⁶⁸As in the p3/2–f5/2–p1/2 shell model with a surface delta force, spin 0

⁶⁸As is modelled as five protons and seven neutrons outside an inert ⁵⁶Ni core, in the finite basis of the orbits 1p3/2, 0f5/2 and 1p1/2 at ε = 0, 0.8 and 1.1 MeV. They interact only through the surface delta force −4πA δ(Ω₁₂), with all radial integrals set to 1 and A = 0.6 MeV for pairs of isospin 0 and 0.4 MeV for isospin 1. Bound E, the lowest of the 2,533 levels with spin I = 0.

Bounds are rounded outwards (lower ones down, upper ones up). Gaps come from the printed numbers, and each set of other percentages is rounded to sum to 100%, counting any unlisted rest.

Diagonal elements of the interaction V, in MeV:
p3/2–p3/2, J = 0…3: −0.80, −0.72, −0.16, −0.72
p3/2–f5/2, J = 1…4: −2.16, −0.86, −0.45, −0.86 (T = 0) and 0, −0.14, 0, −0.46 (T = 1)
p3/2–p1/2, J = 1, 2: −1.20, −0.72 (T = 0) and 0, −0.32 (T = 1)
f5/2–f5/2, J = 0…5: −1.20, −0.98, −0.27, −0.55, −0.11, −0.86
f5/2–p1/2, J = 2, 3: −0.48, −1.20 (T = 0) and −0.48, 0 (T = 1)
p1/2–p1/2, J = 0, 1: −0.40, −0.60
Between J = 0 pairs in p3/2, f5/2, p1/2, V ≈ [−0.80, −0.98, −0.57; −0.98, −1.20, −0.69; −0.57, −0.69, −0.40].

Average over all determinants of protons (p3/2)⁴ (f5/2)¹, neutrons (p3/2)⁴ (f5/2)³. Pair counts times means of the unrounded V, isospin 0 then 1, are 10·(−0.7200) + 18·(−0.2667) for p3/2–p3/2, 8·(−0.9000) + 24·(−0.2000) for p3/2–f5/2 and 1.75·(−0.7714) + 4.25·(−0.2400) for f5/2–f5/2. With Σε = 3.2, this centroid, taken without regard to spin, is −23.17.

H is the sum over 66 pairs of V + (ε₁ + ε₂)/11, whose lowest eigenvalues, with their (J, T), are at least −3.495 (1, 0), −2.297 (0, 1), −1.982 (1, 0), −1.953 (2, 0) and −1.909 (3, 0). So E ≥ 66·(−3.495) ≥ −230.67. By Yang's bound one pair state holds at most 12·14/(2·24) = 7/2 pairs, so filling the multiplets gives E ≥ (21/2)·(−3.495) + (21/2)·(−2.297) + (21/2)·(−1.982) + (35/2)·(−1.953) + 17·(−1.909) ≥ −148.26.

Minimizing ⟨H⟩ over two-body density matrices that obey necessary conditions gives a lower bound. Coupled to good angular momentum, the matrix has 63 entries, with ⟨I²⟩ = 0 and ⟨T²⟩ ≥ 2. D, Q and G require ⟨O†O⟩ ≥ 0 for O = aa, a†a† and a†a, and T1 and T2 require ⟨O†O + OO†⟩ ≥ 0 for a†a†a† and a†a†a, in blocks labelled by the rank and isospin of O. Where a row's optimum clearly violates a block not yet imposed, one is named. The last row gives up isospin averaging, to fix exactly Z = 5 valence protons.
conditions | blocks, largest size | E ≥ | gap | violated eigenvalue | time
D | 10, 5 | −115.58 | 885% | G(2, 0): −3.1 | 30 ms
DQ | 20, 5 | −112.44 | 852% | G(1, 0): −3.1 | 50 ms
DG | 22, 8 | −42.19 | 103% | Q(1, 0): −0.0094 | 0.1 s
DQG | 32, 8 | −42.17 | 103% | T1(1/2, 1/2): −0.36 | 0.1 s
+T1 | 45, 22 | −40.04 | 80% | T2(3/2, 1/2): −0.16 | 0.3 s
+T2 | 60, 66 | −36.03 | 37% | – | 0.9 s
+sharp Z | 64, 130 | −35.31 | 29% | – | 16 s
From above, diagonalization (69,784 states, 30 s) gives −32.55. So −35.31 ≤ E ≤ −32.55 MeV, with the lower bound from the +sharp Z row, whose own certificate isn't printed. Gaps to that upper bound are shares of 9.38 MeV, the trial state's gain below the centroid.

In the trial state, the DQG certificate's squares make up its gap of 9.62 MeV (G 85%, Q 15%). Of its 12 G blocks, these matter most. Listed, from unrounded values, are the lowest eigenvalue at the DQ optimum, the MeV lost if the block is dropped, its squares' value in the trial state, and the main transitions in its leading square (where that is well determined).
block | eigenvalue | loss | value | transitions
(2, 1) | −1.04 | 6.5 | 1.91 | 28% p1/2→p3/2, 27% f5/2→p1/2, 19% f5/2→p3/2
(1, 0) | −3.11 | 4.7 | 0.86 | –
(1, 1) | −1.33 | 3.9 | 1.85 | 30% f5/2→p3/2, 28% p3/2→f5/2, 26% f5/2→f5/2
(3, 0) | −1.52 | 1.6 | 1.16 | 42% p1/2→f5/2, 27% f5/2→p1/2, 14% f5/2→f5/2
(3, 1) | −0.67 | 1.4 | 1.15 | 32% p1/2→f5/2, 27% f5/2→f5/2, 24% f5/2→p1/2
(2, 0) | −3.00 | 0.69 | 0.62 | 27% p1/2→p3/2, 18% p3/2→p1/2, 16% f5/2→p3/2
(4, 1) | −0.63 | 0.11 | 0.57 | 41% f5/2→p3/2, 39% p3/2→f5/2, 20% f5/2→f5/2
(0, 1) | −1.55 | 0.012 | 0.06 | 57% f5/2→f5/2, 39% p3/2→p3/2, 4% p1/2→p1/2

The orbits' occupations (uncertified), and the number of pairs in the fullest J = 0 isotriplet:
optimum | p3/2 | f5/2 | p1/2 | pairs
DQ | 4.00 | 6.00 | 2.00 | 13.50
DQG | 4.09 | 6.09 | 1.83 | 1.92
+T1 | 4.59 | 6.02 | 1.40 | 1.73
+T2 | 4.87 | 5.51 | 1.61 | 2.05
diagonalization | 5.03 | 5.54 | 1.43 | 1.68

With ⟨H⟩ ≤ −32.55 added, the last rung proves that the lowest state has, on average, 2.57 to 7.09 nucleons in p3/2, 3.04 to 7.92 in f5/2 and 0.22 to 3.36 in p1/2. So p3/2 holds at least 0.91 fewer than the 8 of simple filling.